Density-matrix bounds for CH₃SH and H₂CPH at infinite separation

A is methanethiol (CH₃SH). The model geometry is Cs, with these bond lengths in Å: C–S 1.81; C–H1, C–H3 1.09; C–H2 1.09; S–H4 1.35. Angles: H2–C–S 106°, H1–C–S 112°, H4–S–C 97°. Dihedrals: H1–C–S–H4 62°, H2–C–S–H4 180°. H_A is its Coulomb Hamiltonian in the natural orbitals of a ¹A′ CASSCF(6,6)/cc-pVDZ solution (Cs labels), with 10 inner orbitals (8 a′, 2 a″) kept full. It is counted from the determinant with occupations |222000⟩, at −437.7248 hartree.
1 (a′): σ(C–H); H1/H2/H3 1s 46%, C 2s 38%
2 (a′): σ(C–H2); C 2p 56%, H2 1s 29%
3 (a″): σ(C–H1, C–H3); C 2p 55%, H1/H3 1s 44%
4 (a′): σ*(C–H2); C 2p 37%, H2 1s 30%
5 (a″): σ*(C–H1, C–H3); H1/H3 1s 53%, C 2p 38%
6 (a′): σ*(C–H); C 2s 36%, H1/H3 1s 28%, H2 1s 23%

B is phosphaethene (H₂CPH). The model geometry is planar Cs, with these bond lengths in Å: C–P 1.67; C–H1 1.09; C–H2 1.09; P–H3 1.43. Angles: H1–C–P 119°, H2–C–P 125°, H3–P–C 97°. Dihedral: H1–C–P–H3 180°. H_B is its Coulomb Hamiltonian in the natural orbitals of a ¹A′ CASSCF(4,4)/def2-SVP solution (Cs labels), with 10 inner orbitals (9 a′, 1 a″) kept full. It is counted from the determinant with occupations |2200⟩, at −380.1690 hartree.
7 (a′): σ(C–P); P 3p 42%, C 2p 39%
8 (a″): π(C–P); P 3p 50%, C 2p 49%
9 (a″): π*(C–P); C 2p 51%, P 3p 49%
10 (a′): σ*(C–P); P 3p 43%, C 2p 23%, C 2s 19%

E is the lowest energy, in millihartree (mEh), of H = H_A + H_B with 10 electrons, in any spin and shared in any way between these fixed orbitals. This finite model is defined by its integrals in double precision, and its lower bounds say nothing about the continuum. Does a lower bound for the whole equal the sum of those for the parts?

Energy bounds are rounded outwards (lower ones down, upper ones up). The gaps and percentages that follow come from the printed numbers.

⟨H⟩ is linear in the one- and two-electron density matrices (the moments), so its minimum under conditions that every state obeys is a lower bound, here certified in interval arithmetic. The minimizing moments are called the optimum. With annihilators a, occupations n = a†a and their total N, ⟨Y†Y⟩ ≥ 0 for any linear combination Y of monomials aa (D), a†a† (Q) or a†a (G). For aaa (T1) or a†aa (T2), the three-electron terms cancel in ⟨Y†Y + YY†⟩ ≥ 0. T2′ is ⟨Y†Y + CC†⟩ ≥ 0, where C is of type a†aa and Y adds single annihilators to it.

With 6 electrons, A's lowest singlet has the leading weights |222000⟩ 0.972, |112101⟩ 0.0048, |121011⟩ 0.0046, |220020⟩ 0.0042. With 4 electrons, B's lowest singlet has the leading weights |2200⟩ 0.942, |2020⟩ 0.040, |1111⟩ 0.012, |0202⟩ 0.0045. H conserves N_A, the number of electrons on A, so each part can be bounded alone at each charge, by DQG from below and full CI from above.
N_A | charges | spins of the trial states | E_A in | E_B in | sum in
4 | CH₃SH²⁺ + H₂CPH²⁻ | 1, 0 | [1440.8, 1449.1] | [685.8, 685.9] | [2126.6, 2135.0]
5 | CH₃SH⁺ + H₂CPH⁻ | 1/2, 1/2 | [487.9, 503.0] | [108.2, 110.4] | [596.1, 613.4]
6 | CH₃SH + H₂CPH | 0, 0 | [−60.276, −56.593] | [−56.333, −54.561] | [−116.609, −111.154]
7 | CH₃SH⁻ + H₂CPH⁺ | 1/2, 1/2 | [603.6, 618.5] | [331.0, 332.5] | [934.6, 951.0]
8 | CH₃SH²⁻ + H₂CPH²⁺ | 1, 0 | [1661.3, 1670.3] | [1086.6, 1086.7] | [2747.9, 2757.0]
By the same method, the other splits lie above 5006. So −116.609 ≤ E ≤ −111.154, and this model's lowest split is CH₃SH + H₂CPH. T1 and T2′ on each part raise the lower bound to −111.263. The trial energy of CH₃SH⁺ + H₂CPH⁻ is 724.554 mEh higher. This transfer energy is not the real species', since the orbitals were optimized for CH₃SH + H₂CPH, and favour those charges. The correlation energy, −E, is thus 111.154 mEh.

Now bound all 10 orbitals together, with spin-averaged moments and only ⟨X(N − 10)⟩ = 0 for X = 1 or a†a. The integer cuts are ⟨(N_A − j)(N_A − j − 1)⟩ ≥ 0 for whole j, which hold since no integer lies between j and j + 1. Gaps are to the numerically exact trial energy, −111.154. The last four columns are rounded, uncertified moments of each optimum.
conditions | E ≥ | gap over correlation energy | seconds | ⟨N_A⟩ | its variance | ⟨H_A⟩ | ⟨H_B⟩
DQ | −3657 | 3190% | 0.3 | 6.000 | −12.000 | −2072.4 | −1583.7
DQ, and variance ≥ 0 | −430 | 287% | 0.3 | 6.000 | 0.000 | −271.8 | −157.6
DQG | −116.63 | 4.9% | 0.7 | 6.000 | 0.000 | −60.3 | −56.3
DQG+T1 | −112.323 | 1.1% | 1.6 | 5.999 | 0.000 | −57.2 | −55.1
DQG, plus T1 and T2′ on each part | −111.337 | 0.16% | 2.0 | 6.000 | 0.000 | −56.7 | −54.6
DQG+T1+T2′ | −111.263 | 0.098% | 10 | 6.000 | 0.000 | −56.7 | −54.6
DQG and integer cuts | −116.63 | 4.9% | 0.8 | 6.000 | 0.000 | −60.3 | −56.3
DQG+T1+T2′ and integer cuts | −111.263 | 0.098% | 9.7 | 6.000 | 0.000 | −56.7 | −54.6

DQ allows a negative variance, which G forbids with Y = N_A − 6.000. Variance ≥ 0 alone brings 91% of G's gain. DQG on the whole is 0.021 mEh (0.019% of the correlation energy) below DQG on the parts. Its occupations are 1.98, 1.98, 1.98, 0.02, 0.02, 0.02, 1.98, 1.90, 0.10, 0.02, against 1.98, 1.98, 1.98, 0.02, 0.02, 0.02, 1.98, 1.91, 0.09, 0.02 in Ψ, the product of the two trial states, each averaged over its spin.

The DQ optimum violates G within one part, for example on orbitals 1 [A: σ(C–H)], 3 [A: σ(C–H1, C–H3)], 5 [A: σ*(C–H1, C–H3)] and 6 [A: σ*(C–H)]. Take Y₁ = a†₆↑a₅↑ and Y₂ = a†₁↑a₃↑.
rounded mean of | Ψ | DQ
Y₁†Y₁ = n₅↑(1−n₆↑) = n₅↑ − n₅↑n₆↑ | 0.009 | −0.176
Y₂†Y₂ = (1−n₁↑)n₃↑ = n₃↑ − n₁↑n₃↑ | 0.008 | −0.211
Y₁†Y₂ = a†₅↑a₆↑a†₁↑a₃↑ = a†₁↑a†₅↑a₆↑a₃↑ | −0.006 | −0.704
The last column's −0.211 for Y₂ is already impossible, and the cross term makes it worse. For Y = Y₁ + Y₂, ⟨Y†Y⟩ = −0.176 − 0.211 − 2×0.704 = −1.795, against 0.005 in Ψ. Adding this 2×2 block gives E ≥ −3648, closing 0.3% of the gap. Some tries that closed less are left out.